The order of the low levels of Li₂H₂⁶⁺ (trans chain, R = 1.25 bohr)

Two electrons move in the continuum around fixed nuclei: Li(1), H(1), H(2) and Li(2) form a chain with bonds R, bond angles of 120° and a dihedral angle of 180°, where R = 1.25. In atomic units Ĥ = h₁ + h₂ + 1/r₁₂, with h = −∇²/2 − 3/r_Li(1) − 1/r_H(1) − 1/r_H(2) − 3/r_Li(2). Energies omit the nuclear repulsion, 1/1.25 + 2·3/1.25 + 2·3/2.165 + 9/3.307 ≈ 11.093. The point group is C2h, with Li(1) at (1.25, 1.08, 0), H(1) at (0.63, 0, 0), H(2) at (−0.63, 0, 0) and Li(2) at (−1.25, −1.08, 0). Levels are numbered 1¹Ag, 2¹Ag, … in each sector. How much of their order can be proved?

Bounds are rounded outwards (lower ones down, upper ones up). Gaps come from the printed numbers.

The states of h below −1.6 are counted by the eigenvalues above 1 of its Birman–Schwinger kernel. Expanding that in 2024 Sturmians, with a bound on the rest, shows that eigenvalue number 25 is at most 0.982, so there are only 24: 9×ag + 8×bu + 4×au + 3×bg. Gaussian orbitals |i⟩ approximate those, and 4×bu + 2×au + 3×ag + bg more allow for correlation. Bounds on their residuals prove h ≥ Σ eᵢ|i⟩⟨i| − 1.6(1 − P), where P projects on all 34. These are the main ones used below, with their radius about the centre of charge, their mean inverse distance from each kind of centre (which shows where they sit) and their e:

orbital | √⟨r²⟩ | ⟨1/r_Li(1)⟩ | ⟨1/r_H(1)⟩ | e
1ag | 1.68 | 1.61 | 0.68 | −6.726
1bu | 1.69 | 1.64 | 0.66 | −6.702
2ag | 1.11 | 0.72 | 1.22 | −4.608
2bu | 1.50 | 0.64 | 1.00 | −3.599
1au | 1.7 | 0.56 | 0.68 | −3.338
3bu | 1.7 | 0.70 | 0.76 | −3.159
4ag | 2.4 | 0.52 | 0.51 | −2.758

Without repulsion a configuration has its bare energy, the sum of its e. A state with an electron outside P is only known to lie above −6.726 − 1.6 = −8.326, a ceiling on every bound from these orbitals. Bazley's projection restores part of the repulsion: by Cauchy–Schwarz, 1/r₁₂ is at least the operator that is (Q r₁₂ Q)⁻¹ on a set Q of configurations and 0 elsewhere, so that replacement lowers every level. Here Q holds all 1156 products, and the true Ĥ in the same space gives upper bounds (52 s). Each gap is relative to the level's distance below the one-electron ion at −6.723.

level | leading configuration (uncertified) | its bare energy | lower | upper | gap
1¹Ag | (1ag)² 52% | −6.726 − 6.726 = −13.452 | −13.111 | −13.105 | 0.094%
1³Bu | 1ag 1bu over 99% | −6.726 − 6.702 = −13.428 | −13.111 | −13.105 | 0.094%
1¹Bu | 1ag 1bu 93% | −6.726 − 6.702 = −13.428 | −11.914 | −11.760 | 3.1%
2¹Ag | (1bu)² 48% | −6.702 − 6.702 = −13.404 | −11.912 | −11.759 | 3.0%
1³Ag | 1ag 2ag 98% | −6.726 − 4.608 = −11.334 | −10.769 | −10.756 | 0.32%
2³Bu | 1bu 2ag 98% | −6.702 − 4.608 = −11.310 | −10.741 | −10.729 | 0.30%
3¹Ag | 1ag 2ag 90% | −6.726 − 4.608 = −11.334 | −10.672 | −10.626 | 1.2%
2¹Bu | 1bu 2ag 89% | −6.702 − 4.608 = −11.310 | −10.666 | −10.624 | 1.1%
3³Bu | 1ag 2bu 90% | −6.726 − 3.599 = −10.325 | −9.798 | −9.784 | 0.46%
2³Ag | 1bu 2bu 90% | −6.702 − 3.599 = −10.301 | −9.774 | −9.761 | 0.43%
3¹Bu | 1ag 2bu 80% | −6.726 − 3.599 = −10.325 | −9.755 | −9.731 | 0.80%
4¹Ag | 1bu 2bu 78% | −6.702 − 3.599 = −10.301 | −9.745 | −9.723 | 0.73%
1³Au | 1ag 1au 86% | −6.726 − 3.338 = −10.064 | −9.610 | −9.601 | 0.31%
1¹Au | 1ag 1au 83% | −6.726 − 3.338 = −10.064 | −9.596 | −9.586 | 0.35%
1³Bg | 1bu 1au 85% | −6.702 − 3.338 = −10.040 | −9.588 | −9.580 | 0.28%
1¹Bg | 1bu 1au 81% | −6.702 − 3.338 = −10.040 | −9.588 | −9.579 | 0.32%
4³Bu | 1ag 3bu 74% | −6.726 − 3.159 = −9.885 | −9.358 | −9.339 | 0.73%
3³Ag | 1bu 3bu 69% | −6.702 − 3.159 = −9.861 | −9.348 | −9.329 | 0.73%
4¹Bu | 1ag 3bu 52% | −6.726 − 3.159 = −9.885 | −9.285 | −9.231 | 2.2%
5¹Ag | 1bu 3bu 45% | −6.702 − 3.159 = −9.861 | −9.274 | −9.222 | 2.1%
4³Ag | 1ag 4ag 48% | −6.726 − 2.758 = −9.484 | −9.149 | −9.137 | 0.50%

The same calculation puts every other level at −9.136 or above, so exactly 11·1 + 10·3 = 41 states lie lower, counting each level's spin and spatial degeneracy. The proved order is {1¹Ag, 1³Bu} < {1¹Bu, 2¹Ag} < 1³Ag < 2³Bu < {3¹Ag, 2¹Bu} < 3³Bu < 2³Ag < {3¹Bu, 4¹Ag} < 1³Au < {1¹Au, 1³Bg, 1¹Bg} < {4³Bu, 3³Ag} < {4¹Bu, 5¹Ag} < 4³Ag, with overlapping enclosures in braces. Repulsion puts 3³Ag below 4¹Bu, although 1bu 3bu starts 0.024 above 1ag 3bu.

Separate Temple–Lehmann bounds with correlated Gaussians narrow 1¹Ag to [−13.1057206, −13.1057040], 1³Bu to [−13.1052487, −13.1052086], 1¹Bu to [−11.7728026, −11.7727287], 2¹Ag to [−11.771494, −11.771397] and 3¹Ag to [−10.63172, −10.63131]. That sharpens the order to 1¹Ag < 1³Bu < 1¹Bu < 2¹Ag < 1³Ag < 2³Bu < {2¹Bu, 3¹Ag} < 3³Bu < 2³Ag < {3¹Bu, 4¹Ag} < 1³Au < {1¹Au, 1³Bg, 1¹Bg} < {4³Bu, 3³Ag} < {4¹Bu, 5¹Ag} < 4³Ag.

Where one configuration makes up at least half of both a triplet and a singlet of the same symmetry, the best of these enclosures test Hund's rule. The means are those of the pure configuration in each spin:

configuration | levels | ⟨r₁₂⟩ | ⟨1/r₁₂⟩ | singlet − triplet | lower level
1ag 1bu | 1³Bu, 1¹Bu | 3.22, 0.751 | 0.319, 1.83 | [1.3324060, 1.3325200] | triplet
1ag 2ag | 1³Ag, 3¹Ag | 1.91, 1.83 | 0.601, 0.749 | [0.12428, 0.13769] | triplet
1bu 2ag | 2³Bu, 2¹Bu | 1.94, 1.83 | 0.605, 0.727 | [0.063, 0.117] | triplet
1ag 2bu | 3³Bu, 3¹Bu | 2.11, 2.03 | 0.581, 0.675 | [0.029, 0.067] | triplet
1bu 2bu | 2³Ag, 4¹Ag | 2.10, 2.06 | 0.580, 0.666 | [0.016, 0.051] | triplet
1ag 1au | 1³Au, 1¹Au | 2.25, 2.18 | 0.539, 0.596 | [0.005, 0.024] | triplet
1bu 1au | 1³Bg, 1¹Bg | 2.24, 2.22 | 0.542, 0.587 | [−0.008, 0.009] | undecided
1ag 3bu | 4³Bu, 4¹Bu | 2.16, 2.09 | 0.600, 0.718 | [0.054, 0.127] | triplet